Rydberg blockade on a 22-site patch of the honeycomb lattice, at detuning Δ = 0

22 atoms sit on a triangular grid of spacing 1 (dots are empty):
   .   1   .   2   .
 3   .   4   5   .   .
   6   7   .   8   9
10   .  11  12   .  13
  14  15   .  16  17
18   .  19  20   .   .
   .  21   .  22   .
A radius of 1.9 blockades 67 pairs. No such pair may be doubly excited. In units of half the Rabi frequency, H = −Σ σˣᵢ − Δk on the allowed configurations, where k counts excited atoms and Δ = 0. Bound the lowest energy E₀.

Bounds, including those on Hψ/ψ, ⟨k⟩ and the cliques' levels, are rounded outwards (lower ones down, upper ones up). Widths come from the printed bounds.

Keeping the blockade only inside the cliques {1,3}, {2,4,5,8}, {6,10,14}, {7,11,12,15}, {9,13,17}, {16,19,20,22}, {18,21} enlarges the space, which can only lower the energy. Each clique is then a superatom whose drive grows as √size, with lowest level −√4 = −2, −√3 > −1.733 and −√2 > −1.415, so E₀ ≥ −3×2 − 2×1.733 − 2×1.415 = −12.296.

Off-diagonal elements are ≤ 0, so E₀ ≥ min Hψ/ψ for any ψ > 0 (Barta). The N(k) configurations with k excitations leave at most F(k) atoms free to be excited. Take ψ = 0.56ᵏ. Then Hψ/ψ (last column) is lowest for an excited set that leaves the most free:
k | N | such a set | its free atoms | F | −k/0.56 − 0.56F ≥
0 | 1 | {} | {1…22} | 22 | −12.32
1 | 22 | {2} | {1,3,6,7,9…22} | 18 | −11.87
2 | 164 | {1,2} | {6,9…22} | 15 | −11.98
3 | 523 | {1,2,6} | {9,12,13,15…22} | 11 | −11.52
4 | 748 | {1,2,6,18} | {9,12,13,16,17,19,20,22} | 8 | −11.63
5 | 477 | {1,2,10,21,22} | {9,11,12,13,17} | 5 | −11.73
6 | 127 | {1,2,10,11,21,22} | {9,13,17} | 3 | −12.4
7 | 10 | {1,2,6,12,13,18,19} | {} | 0 | −12.5
So this ψ gives E₀ ≥ −12.50. From above, ψ = 0.5ᵏ weights the rows by N×0.25ᵏ ≈ 1, 5.50, 10.3, 8.17, 2.92, 0.466, 0.0310, 0.000610. The unrounded weights give ⟨k⟩ ≥ 2.283, so E₀ ≤ −(2/0.5)⟨k⟩ ≤ −9.13.

Now let ψ be any function of k. Barta gives E₀ ≥ −11.74 if every ratio r(k) = ψ(k+1)/ψ(k) has F(k)r(k) ≤ 11.74 − k/r(k−1). Rounding each down:
  r(0) = 11.74/22 → 0.533
  r(1) = (11.74 − 1/0.533)/18 → 0.547
  r(2) = (11.74 − 2/0.547)/15 → 0.538
  r(3) = (11.74 − 3/0.538)/11 → 0.56
  r(4) = (11.74 − 4/0.56)/8 → 0.574
  r(5) = (11.74 − 5/0.574)/5 → 0.605
  r(6) = (11.74 − 6/0.605)/3 → 0.607
and finally 11.74 − 7/0.607 ≈ 0.21 ≥ 0. This is a tridiagonal eigenproblem with squared off-diagonals (k+1)F(k) = 22, 36, 45, 44, 40, 30, 21. Rayleigh's upper bound replaces F(k) by its mean (k+1)N(k+1)/N(k), giving 22, 2²×164/22 ≈ 29.8, 3²×523/164 ≈ 28.7, 4²×748/523 ≈ 22.9, 5²×477/748 ≈ 15.9, 6²×127/477 ≈ 9.58, 7²×10/127 ≈ 3.86.

Or each excited atom brings its own factor:
atoms | neighbours | factor | true occupation ≈
2, 22 | 2: {4,5,8} | 0.71 | 0.32
1, 21 | 1: {3,4,5,7} | 0.72 | 0.23
3, 18 | 3: {1,6,7,10} | 0.58 | 0.13
13 | 13: {8,9,16,17} | 0.71 | 0.20
9, 17 | 9: {5,8,12,13,17} | 0.5 | 0.11
6, 14 | 6: {3,4,7,10,11,14} | 0.58 | 0.11
10 | 10: {3,6,7,14,15,18} | 0.43 | 0.09
4, 19 | 4: {1,2,5,6,7,8,11} | 0.43 | 0.05
5, 20 | 5: {1,2,4,7,8,9,12} | 0.39 | 0.04
8, 16 | 8: {2,4,5,9,11,12,13,16} | 0.4 | 0.03
7, 15 | 7: {1,3,4,5,6,10,11,12,15} | 0.38 | 0.03
11 | 11: {4,6,7,8,12,14,15,16,19} | 0.58 | 0.09
12 | 12: {5,7,8,9,11,15,16,17,20} | 0.59 | 0.10
Of the 2072 configurations, none is worse than the first of these three:
  {3,5,11,13,18,20} excited, none free: −3/0.58 − 2/0.39 − 1/0.71 ≥ −11.710
  none excited, all free: −2×0.72 − 3×0.71 − 5×0.58 − 3×0.43 − 2×0.39 − 2×0.38 − 2×0.4 − 2×0.5 − 0.59 ≥ −11.690
  {1,2,6,12,13,18,19} excited, none free: −1/0.72 − 2/0.71 − 2/0.58 − 1/0.59 − 1/0.43 ≥ −11.675
So E₀ ≥ −11.710, against −12.50 with one factor.

Barta's and Rayleigh's bounds, each optimized separately, with parameters counted after symmetry and widths relative to the 9.5227 that driving provably gains:
  ψ(k), from the two tridiagonal eigenvalues (7 parameters): [−11.7316, −9.1783], 27%
  a factor per excited atom (13 parameters): [−11.6788, −9.4686], 23%
  × a function of k (19 parameters): [−10.5738, −9.4818], 11%
  × a factor per free atom (31 parameters, 0.2 s): [−9.7428, −9.5195], 2.3%
  × pair factors at distance 2 in the blockade graph (78 parameters, 1 s): [−9.6459, −9.5211], 1.3%
  eigenvector (all 2072 configurations): [−9.5228, −9.5227]

Elsewhere ψ(k) gives [−4.60, −4.17] at Δ = −4, [−20.45, −16.39] at Δ = 2 and [−141.04, −140.19] at Δ = 20. For large Δ the ends approach −7Δ − 21/Δ and −7Δ − 3.86/Δ.